Exactly solvable pieces for the spin-1 Heisenberg model on a modulated kagome lattice, J = (−3/4, −1, 1/2, 1)

Spins 1 sit on an infinite kagome lattice with a periodic pattern of couplings. Its 2D cell has twelve sites (A1 to A6, B1 to B6), and B3(−1,1) is B3 shifted by (−1,1) cells. Each cell's 24 bonds form four symmetry classes:
class 1, J₁ = −3/4: A1–B5, A2–B3(−1,1), A3–B2, A4–B4, A5–B1, A6–B6(1,−1) (making dimers)
class 2, J₂ = −1: B1–B2, B1–B3, B2–B3, B4–B5, B4–B6, B5–B6 (making triangles)
class 3, J₃ = 1/2: A1–B1, A2–B5, A3–B4, A4–B3(0,1), A5–B6(0,−1), A6–B2 (making dimers)
class 4, J₄ = 1: A1–A2, A1–A5, A2–A4(−1,0), A3–A4, A3–A6, A5–A6(−1,0) (making hexagons)
H = Σ J Sᵢ·Sⱼ counts each bond once, with ħ = 1. Bound the ground-state energy per site, e.

Decimal bounds are rounded outwards (lower ones down, upper ones up). Gaps and percentages come from the printed numbers.

Let cₖ be the mean of ⟨S·S⟩ over class k. The classes have 1/2, 1/2, 1/2 and 1/2 bonds per site, so e = −(3/8)c₁ − (1/2)c₂ + (1/4)c₃ + (1/2)c₄. An operator inequality on a small piece, averaged over its symmetry copies, constrains c₁, c₂, c₃ and c₄ in any state. Minimizing e under such constraints gives a lower bound. A piece's sites are numbered as listed, and a sum of spins shares its letter with its quantum number.

Single bonds allow −2 ≤ c₁, c₂, c₃, c₄ ≤ 1, so e ≥ −19/8, with the optimum c = (1, 1, −2, −2).

Stars.
(a) On the three-arm star {A1, A2, A5, B1}, K = S₂+S₃+S₄ and T = S₁+K give S₁·K = (1/2)T(T+1) − (1/2)K(K+1) − 1, with minimum −4 at (K, T) = (3, 2) (next −3 at (2, 1), then −2 at (1, 0)). Its bonds 1–4 (class 3) and 1–2, 1–3 (class 4) give c₃ + 2c₄ ≥ −4, which the last optimum's −6 violates.
By c₁ ≤ 1, c₂ ≤ 1 and (a), e = (3/8)(−c₁) + (1/2)(−c₂) + (1/4)(c₃ + 2c₄) ≥ −3/8 − 1/2 − 1 = −15/8, now at c = (1, 1, −2, −1).

Simplices gain nothing, as c = (1, 1, −2, −1) still satisfies both inequalities kept for these pieces: c₁ + c₃ + c₄ ≥ −3, from equal weights on the triangle {A1, A2, B5}; and 3c₂ ≥ −3, from equal weights on the triangle {B1, B2, B3}.

Pieces with weighted inner bonds.
(b) On the tailed triangle {A1, A2, A5, B1}, K = S₃+S₄, L = S₂+K and T = S₁+L give 2S₁·L + S₃·S₄ = T(T+1) − L(L+1) + (1/2)K(K+1) − 4, with minimum −7 at (K, L, T) = (1, 2, 1) and (2, 3, 2) (next −6 at (0, 1, 0)). Its bonds 3–4 (class 1), 1–4 (class 3) and 1–2, 1–3 (class 4), counted with their weights, give c₁ + 2c₃ + 4c₄ ≥ −7, which the last optimum's −7 just meets.
They gain nothing, as c = (1, 1, −2, −1) still satisfies all 68 inequalities kept for these pieces. The others aren't listed here.

Trial states give upper bounds.
Put A2, A3, A5, B1, B2 and B3 down and A1, A4, A6, B4, B5 and B6 up in every cell. Then 0 of 6, 0 of 6, 6 of 6 and 6 of 6 bonds are antiparallel, so c = (1, 1, −1, −1) and e ≤ −13/8 = −1.625.
On each antiparallel bond, with i up and j down, now apply exp(−2iθ SˣᵢSʸⱼ), and write s = sin θ, u = cos θ. These gates commute, and a partner of spin S shortens a site's mean spin by u^(2S). Summing 2S over a site's partners gives m = 6 (A1, A2, A3, A4, A5, A6) and 2 (B1, B2, B3, B4, B5, B6). With g = uᵐ⁻¹, a gated bond's ⟨S·S⟩ is multiplied by gᵢgⱼ + s(gᵢ + gⱼ), and any other's by u^(2S) for each partner that its ends don't share:
  c₁ = u⁴
  c₂ = u⁴
  c₃ = −u⁶ − su − su⁵
  c₄ = −u¹⁰ − 2su⁵
At s = 0.14, c ≈ (0.9612, 0.9612, −1.2142, −1.1722) and e ≤ −1.7307.

Each row keeps the pieces above it, except in the last column. Gaps run from the exact fractions above to the −1.7307 of the gated state, relative to its magnitude.
pieces added | inequalities kept for these pieces (the strongest for each left side) | e ≥ | gap | e ≥ from these and single bonds
single bonds | 8 | −2.3750 | 37% | −2.3750
stars | 15 | −1.8750 | 8.3% | −1.8750
simplices | 2 | −1.8750 | 8.3% | −2.3750
pieces with weighted inner bonds | 68 | −1.8750 | 8.3% | −1.8750
The last column also rests on:
  for pieces with weighted inner bonds, e = (1/2)(−c₁) + (1/2)(−c₂) + (1/8)(c₁ + 2c₃ + 4c₄) ≥ −1/2 − 1/2 − 7/8 = −15/8
Of the inequalities kept in all rows together, 81 aren't printed above, as no bound in the table needs them.

So −1.8750 ≤ e ≤ −1.7307. The gated state leaves slack 0.0388 in c₁ ≤ 1, 0.0388 in c₂ ≤ 1 and 0.4414 in (a). Multiplied by 3/8, 1/2 and 1/4, that is 10.1%, 13.4% and 76.5% of the gap of 0.1443. With e ≤ −1.7307, single bonds and the lettered inequalities force c₁ ≥ 0.711; c₂ ≥ 0.711; c₃ ≤ 0.578; c₄ ≤ −0.711.

Varying J₃ alone also uses:
  2c₄ ≥ −3, from equal weights on the two-arm star {A1, A2, A5}
The bound is then a broken line:
J₃ | optimal c | e ≥
0 to 1/2 | (1, 1, −1, −3/2) | −13/8 − (1/2)J₃
1/2 to 2 | (1, 1, −2, −1) | −11/8 − J₃